Bounds on the spin states of two spin-1 ions joined by two ligands at 80°

The cluster has eight orbitals and 12 electrons, with model parameters in eV:
- ions A and B: orbitals d₁ and d₂ at ε = −3; U = 3, J = 0.5
- ligands L and M: orbitals x and y at ε = −6; U = 3, J = 0.6
Each atom has Σ εᵢnᵢ + U Σ nᵢ↑nᵢ↓, plus Kanamori's (U − 5J/2)nᵢnⱼ − 2J Sᵢ·Sⱼ + J(c†ᵢ↑c†ᵢ↓cⱼ↓cⱼ↑ + h.c.) for each pair of its orbitals. The hopping −t Σσ (c†ᵢσ cⱼσ + h.c.) has t = 0.39 for A(d₁)–L(x) and A(d₁)–M(x); t = −0.39 for B(d₁)–L(x) and B(d₁)–M(x); t = 0.46 for A(d₁)–L(y), B(d₁)–L(y), A(d₁)–M(y) and B(d₁)–M(y); t = 0.1 for A(d₁)–B(d₁).

E(S) is this finite model's lowest energy with total spin S, measured from −33 eV, the rounded minimum without hopping. Which spin is lowest, and how much of the Hilbert space does a proof need?

Bounds are rounded outwards (lower ones down, upper ones up, after a tiny safety margin that can shift even round values). Differences and percentages come from the printed numbers.

Write n(s) for an atom with n electrons and spin s. The atomic multiplets used below are
- A and B: 1(1/2) at −3; 2(1) at −4.5; 2(0) at −3.5; 3(1/2) at −2.5
- L and M: 2(1) at −10.8; 2(0) at −9.6 and −8.4; 3(1/2) at −12; 4(0) at −12

Sort the states of spin S into classes by the multiplet on each atom, merging classes that differ by a symmetry of the bond pattern. If a state's parts have lengths xₖ, then ⟨H⟩ ≥ Σ fₖxₖ² − 2Σ τₖₗxₖxₗ, where fₖ is class k's atomic energy and τₖₗ, for l < k, is the norm of the hopping between two classes. So this comparison matrix's lowest eigenvalue bounds E(S) from below. H also conserves the parity of the electron count in each of {A(d₁), L(x), L(y), M(x), M(y), B(d₁)}, A(d₂) and B(d₂), so each parity sector can have its own matrix, and E(S) is at least the least of their bounds. Numerically a lowest state lies in (even, odd, odd) for S = 0, 1 and 2. There the matrix has nine classes for S = 0, nine classes for S = 1 and four classes for S = 2. Hopping within a class lowers f by the amount shown.

class | A L M B | f | τ to earlier rows, S = 0 | τ to earlier rows, S = 1 | τ to earlier rows, S = 2 | x² at the bound, S = 2 | true weight
1 | 2(1) 4(0) 4(0) 2(1) | 0 | – | – | – | 0.765 | 0.780
2 | 2(1) 4(0) 4(0) 2(0) | 1 | no such state | – | no such state | – | –
3 | 2(0) 4(0) 4(0) 2(0) | 2 | – | no such state | no such state | – | –
4 | 3(1/2) 4(0) 3(1/2) 2(1) | 2 | 1.21 to 1, 0.0500 within | 1.21 to 1, 0.853 to 2, 0.100 within | 1.21 to 1, 0.100 within | 0.221 | 0.209
5 | 3(1/2) 4(0) 3(1/2) 2(0) | 3 | 1.21 to 3, 0.0866 to 4, 0.0500 within | 0.853 to 2, 0.0866 to 4, 0.0500 within | no such state | – | –
6 | 3(1/2) 4(0) 4(0) 1(1/2) | 3.5 | 0.173 to 1, 0.100 to 3, 1.04 to 4, 0.603 to 5 | 0.141 to 1, 0.141 to 2, 1.04 to 4, 0.603 to 5 | no such state | – | –
7 | 3(1/2) 3(1/2) 3(1/2) 3(1/2) | 4 | 0.868 to 4, 0.868 to 5 | 0.892 to 4, 0.745 to 5 | 0.920 to 4 | 0.009 | 0.007
8 | 3(1/2) 4(0) 2(1) 3(1/2) | 5.2 | 0.426 to 4, 0.739 to 5 | 0.739 to 4, 0.603 to 5 | 0.853 to 4 | 0.005 | 0.004
9 | 3(1/2) 4(0) 2(0) 3(1/2) | 6.4 | 0.739 to 4, 0.426 to 5 | 0.739 to 4, 0.426 to 5 | no such state | – | –
10 | 3(1/2) 4(0) 2(0) 3(1/2) | 7.6 | 0.739 to 4, 0.426 to 5 | 0.739 to 4, 0.426 to 5 | no such state | – | –

With their entries unrounded, the matrices' lowest eigenvalues are at least −0.7774, −0.9774 and −0.6488. Next, keep all states below a cut in f. Alone they give an upper bound. Keeping their coupling to the rest, whose own block is replaced by floors from its comparison matrix, gives a lower bound. For S = 2 the cuts keep 1, 17, 49 and 69 of 70 states. The last row is a verified diagonalization, and the others took 1.3 s in all.

method | E(0) | E(1) | E(2)
classes by charge alone | ≥ −1.4020 | ≥ −1.1674 | ≥ −0.6957
classes by multiplet | ≥ −0.9238 | ≥ −1.2625 | ≥ −0.6957
classes by multiplet and parity | ≥ −0.7774 | ≥ −0.9774 | ≥ −0.6488
cut at 1 eV | [−0.778, 0.001] | [−0.978, 0.001] | [−0.649, 0.001]
cut at 3 eV | [−0.6328, −0.5654] | [−0.6355, −0.5671] | [−0.6239, −0.5704]
cut at 6 eV | [−0.6199, −0.6043] | [−0.6212, −0.6110] | [−0.6239, −0.6238]
cut at 10 eV | [−0.6199, −0.6198] | [−0.6212, −0.6211] | [−0.6239, −0.6238]
all states | [−0.61981, −0.61980] | [−0.62118, −0.62117] | [−0.62390, −0.62389]

For S = 2 the multiplet bound in the sector shown misses the last row's upper end by 0.02491 eV, or 4.0% of |E(2)|, which measures the gain from hopping. Making the true state's couplings between classes all negative changes nothing, so the slack comes from its parts not attaining the norms and floors. Finer classes needn't help: for S = 1, splitting the charge classes by multiplet lowers the bound. The ground state is a quintet, and the triplet is 2.71 to 2.73 meV higher. Given its upper bound, the rows down to the cut at 6 eV already exclude the other spins shown. Comparing the bounds by multiplet and parity with each other would wrongly favour S = 1. Successive intervals from S = 0 are in the ratio 1 : 1.99, where a Heisenberg coupling gives 1 : 2 and pure double exchange gives equal ones.

With every hopping scaled, the bound by multiplet and parity and a numerical eigenvector give these brackets.

factor | E(0) | E(1) | E(2) | width/|E(2)|
0.25 | [−0.0472, −0.0452] | [−0.0484, −0.0451] | [−0.04550, −0.04498] | 1.2%
0.5 | [−0.193, −0.174] | [−0.213, −0.174] | [−0.1780, −0.1740] | 2.3%
1.5 | [−1.688, −1.221] | [−2.127, −1.225] | [−1.294, −1.232] | 5.0%
2 | [−3.001, −1.982] | [−3.712, −1.982] | [−2.031, −1.927] | 5.4%